Inner projections for two particles on a 3-sphere, with Lorentzian repulsion

Two spin-½ fermions on the surface of a 3-sphere in ℝ⁴ have H = −½(∇₁² + ∇₂²) + V, with V = 20/(1 + r²) along the chord r, for unit radius. E is the lowest level of symmetry ³D°, whose states are functions of r times (x₁y₂ − x₂y₁)(z₁ + z₂) + (x₁z₂ − x₂z₁)(y₁ + y₂).

Bounds are rounded outwards (lower ones down, upper ones up). Gaps come from the printed numbers.

Write the state as f(r) times the free state with orbital momenta 1 and 2. On f, H = 11/2 + K + V, and means ⟨…⟩ have the weight r⁴(4 − r²)^(5/2) on [0, 2]. Here Krᵏ = ¼k(k + 10) rᵏ − k(k + 3) rᵏ⁻², so Kr² = −10 + 6r² and Kr³ = −18r + (39/4)r³. Its levels are 0, 6, 14, 24, … ⟨Krᵏ⟩ = 0 and ⟨r⟩ = μ = (8192/2079)/π ≈ 1.254254 give ⟨r²⟩ = 5/3, ⟨r³⟩ = (24/13)μ, ⟨r⁴⟩ = 10/3, ⟨r⁵⟩ = (256/65)μ, ⟨r⁶⟩ = 15/2, ⟨r⁷⟩ = (2048/221)μ and ⟨r⁸⟩ = 55/3.

Schwarz's inequality gives V ≥ |g⟩⟨g|/⟨g²/V⟩ for any g. Choosing g = (K − ε)f makes this weaker repulsion solvable: it lifts as many of K's levels above ε as the quadratic form G = ⟨fg⟩ + ⟨g²/V⟩ has negative directions. Try f = 1, with Kf = 0 and 1/V = (1 + r²)/20:
⟨(1 + r²)f²⟩ = ⟨1 + r²⟩ = 1 + 5/3 = 8/3.
So G = (2/15)ε² − ε, negative from 0 to 7.500. K's next level is 6, so this proves only E − 11/2 ≥ 6.

At ε = 7.37, two levels must be lifted:
f = 1 − 0.43r² − 0.062r³
g = −3.07 + 1.116r + 0.5891r² − 0.14756r³
⟨fg⟩ ≈ −0.3738
⟨g²/V⟩ ≈ 0.1401;
f = 1 + 1.2r² + 0.19r³
g = −19.37 − 3.42r − 1.644r² + 0.4522r³
⟨fg⟩ ≈ ⟨−19.37 − 3.42r − 24.888r² − 7.3321r³ − 2.6226r⁴ + 0.23028r⁵ + 0.085918r⁶⟩ ≈ −89.0774
⟨g²/V⟩ ≈ ⟨18.7598 + 6.62454r + 22.5291r² + 6.31088r³ + 3.74973r⁴ − 0.388005r⁵ − 0.00929136r⁶ − 0.0743417r⁷ + 0.0102242r⁸⟩ ≈ 89.0664.
G ≈ [[−0.2337, 0.00490], [0.00490, −0.0110]] is negative definite, so E − 11/2 ≥ 7.37. Bazley's projection on 1, 2, 4 and 8 of K's eigenfunctions gives 6.000, 7.3695, 7.3708251 and 7.370828258.

Building f from the first n of 1, r², r³, …, with Rayleigh–Ritz in the same, encloses E − 11/2. Gaps are relative to V's shift of this level, about 7.37.
n | lower | upper | gap | time
2 | 7.3695 | 7.3724 | 0.039% | 10 ms
3 | 7.3708269 | 7.3708288 | 2.6×10⁻⁵% | 10 ms
4 | 7.3708271 | 7.3708286 | 2.0×10⁻⁵% | 10 ms
6 | 7.3708282561 | 7.3708282598 | 5.0×10⁻⁸% | 20 ms
So, with Bazley's lower bound, 12.870828258 ≤ E ≤ 12.8708282598.